Replacing the long-range repulsion in a C₁₂H₁₂ hydrocarbon with one hexagon by a short-range lower bound

The molecule is C₁₂H₁₂, with the SMILES C=CC=CC1=CC(=C)C(=C)C=C1. Its 12 carbons, numbered in that order, have one π orbital each, and the 12 bonds are 1–2–…–8, 9–10, 11–12, 5–12, 7–9 and 9–11. The Hamiltonian is H = −t Σ hᵢⱼ + U Σ nᵢ↑nᵢ↓ + Σ Vᵢⱼ(nᵢ − 1)(nⱼ − 1), where hᵢⱼ = Σσ (c†ᵢσ cⱼσ + h.c.) hops along a bond. Here t = 2.4 eV and U = 8 eV. The geometry is idealized as flat, with bonds of 1.4 Å, regular rings, radial bonds from the rings and 120° angles in the chains; 1–2–3–4, 2–3–4–5 and 3–4–5–6 are trans. The last sum has each pair of atoms once. At r Å apart, Vᵢⱼ is the screened form U/(2√(1 + 0.6117r²)) rounded to 0.01 eV, which at the shortest distances gives 2.70 eV at 1.40 Å, 1.87 eV at 2.42 Å and 1.66 eV at 2.80 Å.

E₀ is the lowest energy of this finite Pariser–Parr–Pople model with 12 π electrons. How much of the repulsion can a short-range model keep, while staying below it as an operator?

Bounds are rounded outwards (lower ones down, upper ones up), and the uniform repulsion W is rounded down. Errors come from the printed numbers.

Up to one-body terms the repulsion is ½Σᵢⱼ Vᵢⱼnᵢnⱼ, with Vᵢᵢ = U. Some of its rows are:
atom 1: 8.00, 2.70, 1.87, 1.31, 1.02, 0.82, 0.69, 0.59, 0.68, 0.58, 0.78, 0.98
atom 2: 2.70, 8.00, 2.70, 1.87, 1.31, 1.02, 0.82, 0.69, 0.78, 0.65, 0.89, 1.16
atom 3: 1.87, 2.70, 8.00, 2.70, 1.87, 1.31, 1.02, 0.82, 0.98, 0.78, 1.16, 1.66
atom 4: 1.31, 1.87, 2.70, 8.00, 2.70, 1.87, 1.31, 1.02, 1.16, 0.89, 1.31, 1.87
atom 5: 1.02, 1.31, 1.87, 2.70, 8.00, 2.70, 1.87, 1.31, 1.66, 1.16, 1.87, 2.70
atom 6: 0.82, 1.02, 1.31, 1.87, 2.70, 8.00, 2.70, 1.87, 1.87, 1.31, 1.66, 1.87

Put xᵢ = nᵢ − 1, so that Σxᵢ = 0; all eigenvalues below are on such neutral vectors. If V − W is positive semidefinite on them, dropping ½x·(V − W)x can only lower the energy. This is Onsager's argument, and it leaves the repulsion W and a one-body potential. The simpler model's ground state, tried in the full H, also gives an upper bound. A uniform on-site W can be as large as V's least eigenvalue, 4.601 eV, whose charge pattern is (0.01, −0.03, 0.11, −0.18, 0.42, −0.33, 0.46, −0.13, −0.46, 0.15, 0.32, −0.33). With W = 4.6 eV, the dropped term's mean in H's numerical ground state is spread over V's eigenvectors as follows.

eigenvalue v | ⟨x²⟩ along it | ½(v − 4.6)⟨x²⟩
4.601 | 0.5914 | 0.0003
4.766 | 0.5194 | 0.043
4.945 | 0.4919 | 0.085
5.028 | 0.4947 | 0.106
5.252 | 0.4426 | 0.144
5.645 | 0.3962 | 0.207
5.970 | 0.2486 | 0.170
6.494 | 0.1847 | 0.175
7.801 | 0.1301 | 0.208
8.523 | 0.1311 | 0.257
11.835 | 0.0435 | 0.157

A small semidefinite program then chooses, for each of three ranges, a W that is positive semidefinite on neutral vectors and makes that mean nearly least, and V − W ⪰ 0 is checked exactly after rounding. The longest-ranged W is not shown. The table has each entry where some W isn't 0.

atom or pair | V | W on-site | W up to one bond
1 | 8.00 | 5.91 | 6.33
2 | 8.00 | 4.40 | 5.86
3 | 8.00 | 4.71 | 5.11
4 | 8.00 | 5.19 | 5.11
5 | 8.00 | 3.92 | 5.40
6 | 8.00 | 5.44 | 5.27
7 | 8.00 | 3.98 | 5.63
8 | 8.00 | 5.80 | 6.14
9 | 8.00 | 4.18 | 5.40
10 | 8.00 | 5.71 | 5.66
11 | 8.00 | 5.01 | 5.63
12 | 8.00 | 4.67 | 5.79
1–2 | 2.70 | 0 | 0.92
2–3 | 2.70 | 0 | 0.37
3–4 | 2.70 | 0 | 0.14
4–5 | 2.70 | 0 | 0.39
5–6 | 2.70 | 0 | 0.38
5–12 | 2.70 | 0 | 0.53
6–7 | 2.70 | 0 | 0.45
7–8 | 2.70 | 0 | 0.72
7–9 | 2.70 | 0 | 0.47
9–10 | 2.70 | 0 | 0.45
9–11 | 2.70 | 0 | 0.44
11–12 | 2.70 | 0 | 0.67

Each interacting model's energy is certified by Barta's inequality in Lieb's cone of spin-reflection-positive states, in about 4.3 s. The best determinant found, which breaks spin symmetry with |n↑ − n↓| up to 0.74, gives −20.368 eV, which is 2.220 eV above the last row's upper bound. Errors are measured from that bound, as shares of this correlation energy.

W | largest eigenvalue of V − W | dropped term's mean in H's state | Σ⟨nᵢ↑nᵢ↓⟩ in the simpler model | E₀ ≥ | E₀ ≤ | lower bound's error
none (Hartree) | 11.84 | 10.004 | 3.00 | −35.780 | −19.197 | 594%
uniform on-site | 7.24 | 1.552 | 2.02 | −24.272 | −22.442 | 76%
on-site | 6.98 | 1.147 | 1.95 | −23.824 | −22.489 | 56%
up to one bond | 5.34 | 0.582 | 1.91 | −23.199 | −22.557 | 28%
up to two bonds | 3.60 | 0.297 | 1.87 | −22.895 | −22.579 | 14%
all of V | 0.00 | 0.000 | 1.84 | −22.589 | −22.588 | –

Cutting V off in the fluctuations x, while keeping the one-body potential, isn't safe. Taking U alone or U and the bonds' Vᵢⱼ as W leaves least eigenvalues of −3.40 and −3.98 eV in V − W, and gives energies of about −18.472 and −22.406 eV, both above E₀.